Contact forces on a line: energy bounds for AAB, ABB and AABB with masses 1 : 4

Particles on a continuous line, at zero total momentum, have H = Σpᵢ²/2mᵢ − Σgᵢⱼ δ(xᵢ − xⱼ), with ħ = 1, masses m_A = 1 and m_B = 4, and couplings g_AA = 1, g_AB = 1 and g_BB = 0. Like particles are bosons. Bound the bottom E of the spectrum of AAB, ABB and AABB, and test its stability.

Bounds given as decimals are rounded outwards (lower ones down, upper ones up), and decimal values of ε down. Percentages come from the printed numbers.

Pairs. If the kinetic energy is shared out as Σaᵢⱼpᵢⱼ², with pᵢⱼ conjugate to xᵢ − xⱼ, each attractive pair contributes at least −g²/4a. With μ the reduced mass, the naive a = 1/[2μ(N − 1)], for N particles, drops the pairs' overall motion, and Hall and Post's a = (mᵢ + mⱼ)/(2μΣm) does not. Their optimized version also mixes spectators' momenta into each pᵢⱼ (particles are numbered alphabetically). Percentages are gaps to the best upper bound, relative to its size.
For AAB, the attractive pairs AA and AB get a = (1/2, 5/16) and E ≥ −1/2 + 2 × (−4/5) = −21/10 (50%), or a = (1/3, 25/48) and E ≥ −3/4 + 2 × (−12/25) ≥ −1.710 (22%). With p₁₂ = (p₁ − p₂)/2 and p₁₃ = (p₁ − p₃)/2 − (3/14)p₂, the shares can be a = (0.5370, 0.4537), rounded down, and E ≥ −1.568 (12%).
For ABB, the attractive pairs AB get a = 5/16 and E ≥ 2 × (−4/5) = −8/5 (74%), or a = 25/72 and E ≥ 2 × (−18/25) = −36/25 (57%). With p₁₂ = (p₁ − p₂)/2 − (1/1202)p₃, the shares can be a = 0.49944, rounded down, and E ≥ −1.0012 (8.8%).
For AABB, the attractive pairs AA and AB get a = (1/3, 5/24) and E ≥ −3/4 + 4 × (−6/5) = −111/20 (92%), or a = (1/5, 5/16) and E ≥ −5/4 + 4 × (−4/5) = −89/20 (54%). With p₁₂ = (p₁ − p₂)/2 and p₁₃ = (p₁ − p₃)/2 − (7/50)p₂ − (2/25)p₄, the shares can be a = (0.4205, 0.3536), rounded down, and E ≥ −3.423 (19%).

Orderings. Cut space into the orderings of the particles, and split each contact's g into shares y and y′ for the two orderings that meet there. In one ordering, give the particles numbers u that step up by y from left to right. Completing the squares |∂ᵢΨ + 2mᵢuᵢΨ|², with Σmu shifted to 0, absorbs those shares and leaves the energy ε = −2[Σmu² − (Σmu)²/Σm], so E ≥ min ε. One choice is y = g/2. Another is Barta's, 2mᵢuᵢ = −∂ᵢ ln ψ for ψ = exp(−Σκᵢⱼ|xᵢ − xⱼ|) with κ = μg, and then ε is ψ's local energy. Mirror images are counted together.
For AAB, κ = 1/2 (AA) and 4/5 (AB).
ordering | ε for y = g/2 | 2mu from ψ | its ε
AAB | −7/4 | −13/10, −3/10, 8/5 | −1.210
ABA | −1 | −13/10, 0, 13/10 | −1.690
Halving is limited by AAB, where u = (0, 1/2, 1) and E ≥ −2[17/4 − (9/2)²/6] = −7/4 (25%). Barta's choice is limited by ABA, and gives E ≥ −1.690 (21%).
For ABB, κ = 4/5 (AB) and 0 (BB).
ordering | ε for y = g/2 | 2mu from ψ | its ε
ABB | −4/9 | −8/5, 4/5, 4/5 | −36/25
BAB | −4 | −4/5, 0, 4/5 | −4/25
Halving is limited by BAB, where u = (0, 1/2, 1) and E ≥ −2[17/4 − (9/2)²/9] = −4 (335%). Barta's choice is limited by ABB, and gives E ≥ −36/25 (57%).
For AABB, κ = 1/2 (AA), 4/5 (AB) and 0 (BB).
ordering | ε for y = g/2 | 2mu from ψ | its ε
AABB | −41/20 | −21/10, −11/10, 8/5, 8/5 | −69/20
ABAB | −29/5 | −21/10, 0, 1/2, 8/5 | −53/20
ABBA | −1 | −21/10, 0, 0, 21/10 | −4.410
BAAB | −37/4 | −8/5, −1/2, 1/2, 8/5 | −0.890
Halving is limited by BAAB, where u = (0, 1/2, 1, 3/2) and E ≥ −2[41/4 − (15/2)²/10] = −37/4 (221%). Barta's choice is limited by ABBA, and gives E ≥ −4.410 (53%).

Best shares. Maximizing min ε, with y + y′ ≥ g at each contact, is a convex problem, whose solution is rounded here. The last column compares its multipliers with the orderings' probabilities in the best one-term trial state, each rounded so that they add up to 1. For AAB:
ordering | y | ε | probability
AAB | 0.5, 0.408 | −1.405 | 0.575 / 0.605
ABA | 0.592, 0.592 | −1.402 | 0.425 / 0.395
So E ≥ −1.405, and with six decimals in y, E ≥ −1.4035 (0.40%, 0.04 s).
For ABB:
ordering | y | ε | probability
ABB | 0.75, 0 | −1.0000 | 0.750 / 0.632
BAB | 0.25, 0.25 | −1.0000 | 0.250 / 0.368
So E ≥ −1.0000 (8.7%, 0.01 s).
For AABB:
ordering | y | ε | probability
AABB | 0.5, 0.67, 0 | −2.959 | 0.332 / 0.294
ABAB | 0.84, 0.33, 0.14 | −3.021 | 0.325 / 0.351
ABBA | 0.86, 0, 0.86 | −2.959 | 0.248 / 0.203
BAAB | 0.16, 0.5, 0.16 | −2.940 | 0.095 / 0.152
So E ≥ −3.021, and with six decimals in y, E ≥ −2.977 (3.2%, 0.02 s).

Upper bounds. The state exp(−Σ c × gap between neighbours) is continuous if each rate c depends only on the two groups that the gap separates, and an ordering then has weight Π1/c, as does its mirror image.
For AAB, ψ has c = 13/10 (A|AB) and 8/5 (B|AA), and the weighted mean of its unrounded ε gives E ≤ −39/28. Rates (1.3, 1.7) give −1.3959, and a sum of six such terms gives −1.3979 (0.08 s).
For ABB, ψ has c = 8/5 (A|BB) and 4/5 (B|AB), and the weighted mean of its ε gives E ≤ −4/5. Rates (1.4, 1.2) give −0.9000, and a sum of six such terms gives −0.9199 (0.2 s).
For AABB, ψ has c = 21/10 (A|ABB), 8/5 (B|AAB), 16/5 (AA|BB) and 21/10 (AB|AB), and the weighted mean of its unrounded ε gives E ≤ −2.665. Rates (1.9, 2.2, 3.1, 2.6) give −2.843, and a sum of six such terms gives −2.884 (1.8 s).

Result. The same method bounds the fragments, whose energies are the break-up thresholds. For AAB, −1.4035 ≤ E ≤ −1.3979. The thresholds obey E(AB) ≥ −2/5 and E(AA) ≥ −1/4, so AAB is stable by at least 0.99. For ABB, −1.0000 ≤ E ≤ −0.9199. The thresholds obey E(AB) ≥ −2/5 and E(BB) ≥ 0, so ABB is stable by at least 0.51. For AABB, −2.977 ≤ E ≤ −2.884. The thresholds obey E(AAB) ≥ −1.404, E(ABB) ≥ −1.000, E(AB) + E(AB) ≥ −0.800 and E(BB) + E(AA) ≥ −0.250, so AABB is stable by at least 1.4.